The monomer–dimer gas on a two-dimensional net with coordination 3, 5 and 6

The infinite net has sites A, B, C and D in each cell (r₁,r₂). The bonds are A–A(0,1), A–B(−1,0), A–C, A–C(0,−1), B–D, B–D(0,−1), C–C(0,1), C–D, C–D(0,−1), D–D(0,1) and their translates, where a bare letter means cell 0. Dimers cover bonds, no two sharing a site, with activity z = 1. Bound the pressure p = lim (ln Z)/N per site.

Bounds are rounded outwards (lower ones down, upper ones up). Gaps and percentages come from the printed numbers.

By Heilmann–Lieb the matching polynomial's roots are real, with squares x ≤ 4(6 − 1) = 20. So p is the mean of g(x) = ½ ln(1 + x), whose derivatives alternate in sign. By Godsil, ⟨xᵏ⟩ counts closed walks of length 2k on the tree of self-avoiding paths.

From A, the paths of 1, 2, … steps number 5, 20, 84, 330, 1202, and the closed walks of 2, 4, … steps 5, 5² + 2×4 + 2 + 2×5 = 45, 5³ + 2×5×20 + 2×4² + 2² + 2×5² + 84 = 495, then 6033 and 78087.
From B, the paths of 1, 2, … steps number 3, 14, 60, 238, 890, and the closed walks of 2, 4, … steps 3, 3² + 4 + 2×5 = 23, 3³ + 2×3×14 + 4² + 2×5² + 60 = 237, then 2799 and 35623.
From C, the paths of 1, 2, … steps number 6, 28, 102, 358, 1300, and the closed walks of 2, 4, … steps 6, 6² + 2×4 + 4×5 = 64, 6³ + 2×6×28 + 2×4² + 4×5² + 102 = 786, then 10268 and 138878.
From D, the paths of 1, 2, … steps number 6, 24, 92, 344, 1252, and the closed walks of 2, 4, … steps 6, 6² + 2×2 + 4×5 = 60, 6³ + 2×6×24 + 2×2² + 4×5² + 92 = 704, then 8932 and 118572.
With five rings of 3 bonds per cell, the mean first departs from that on the tree of all non-reversing paths at k = 3: 563 − 6×5/4 = 1111/2.

For k = 0, 1, …, the moments mₖ = ⟨xᵏ⟩ begin 1, 5, 48, 1111/2, 7008, 92790, 2532789/2, 17641713. The means of (20 − x)xᵏ begin 15, 52, 809/2, 4102, 47370, 1178811/2.

A Gauss, Radau or Lobatto rule replaces the spectrum by a few weighted nodes with the same moments up to order K, fixing none, one or both ends of x's range as nodes. The others are the roots of a polynomial that is orthogonal under the weight which vanishes at those ends. The rule integrates a Hermite interpolant of g, whose remainder has one sign, so rules with a node at 0 give lower bounds and the others upper bounds.
K = 1: Lobatto gives (3/4) g(0) + (1/4) g(20), so p ≥ 0.380.
   Gauss gives g(5), so p ≤ 0.896.
K = 2: Radau gives (23/48) g(0) + (25/48) g(48/5), so p ≥ 0.614.
   Radau gives (225/248) g(52/15) + (23/248) g(20) ≈ 0.6789 + 0.1412, so p ≤ 0.821.
K = 3: Lobatto gives 0.41576 g(0) + 0.54699 g(809/104) + 0.037254 g(20) ≈ 0 + 0.5941 + 0.0567, so p ≥ 0.650.
   Gauss, from the roots of 46x² − 631x + 947, gives 0.6807 g(1.715) + 0.31931 g(12.002) ≈ 0.340 + 0.410, so p ≤ 0.750.
K = 4: Radau, from the roots of 1894x² − 33504x + 111215, gives 0.3112 g(0) + 0.4681 g(4.428) + 0.2207 g(13.26) ≈ 0 + 0.396 + 0.293, so p ≥ 0.689.
   Radau, from the roots of 13454x² − 161984x + 198735, gives 0.6250 g(1.387) + 0.3602 g(10.65) + 0.01479 g(20) ≈ 0.272 + 0.442 + 0.023, so p ≤ 0.737.
K = 5: Lobatto, from the roots of 198735x² − 3215924x + 9339044, gives 0.2851 g(0) + 0.45365 g(3.7931) + 0.2557 g(12.39) + 0.005564 g(20) ≈ 0 + 0.355 + 0.332 + 0.008, so p ≥ 0.695.
   Gauss, from the roots of 69214x³ − 1489402x² + 7699848x − 5456321, gives 0.4984 g(0.8397) + 0.3346 g(6.731) + 0.1670 g(13.95) ≈ 0.152 + 0.342 + 0.226, so p ≤ 0.720.

Gaps are relative to the last row's midpoint, p ≈ 0.710, and some odd K are skipped.
K | p ≥ | p ≤ | gap/p
6 | 0.704 | 0.717 | 1.8%
7 | 0.7060 | 0.7128 | 0.96%
8 | 0.7083 | 0.7120 | 0.52%
10 | 0.7094 | 0.7106 | 0.17%
12 | 0.70975 | 0.71010 | 0.049%
These rules and 12 exact moments took 2 s. The Mayer series begins 5/2 − 12 + 1111/12 − 876 ≈ −792.9, with growing terms. At K = 8, knowing only x ≤ 40 gives p ≤ 0.7124, and having no ceiling p ≤ 0.7128, which multiply the gap by 1.1 and 1.2.

The covered share of the sites is ρ = ⟨zx/(1 + zx)⟩. Its derivatives in x alternate too, and the rules without the top node are Padé approximants. These are the first few.
ρ ≤ 5z/(1 + 5z) ≤ 0.8334
ρ ≥ 25z/(5 + 48z) ≥ 0.4716
ρ ≤ (230z + 947z²)/(46 + 631z + 947z²) ≤ 0.7248
ρ ≥ (9470z + 76608z²)/(1894 + 33504z + 111215z²) ≥ 0.5871
ρ ≤ (346070z + 4124738z² + 5456321z³)/(69214 + 1489402z + 7699848z² + 5456321z³) ≤ 0.6747
K = 12 gives 0.6426 ≤ ρ ≤ 0.6449. The Bethe approximation, which ignores rings, gives p ≈ 0.7124, and that lies 0.32% of p above the upper bound.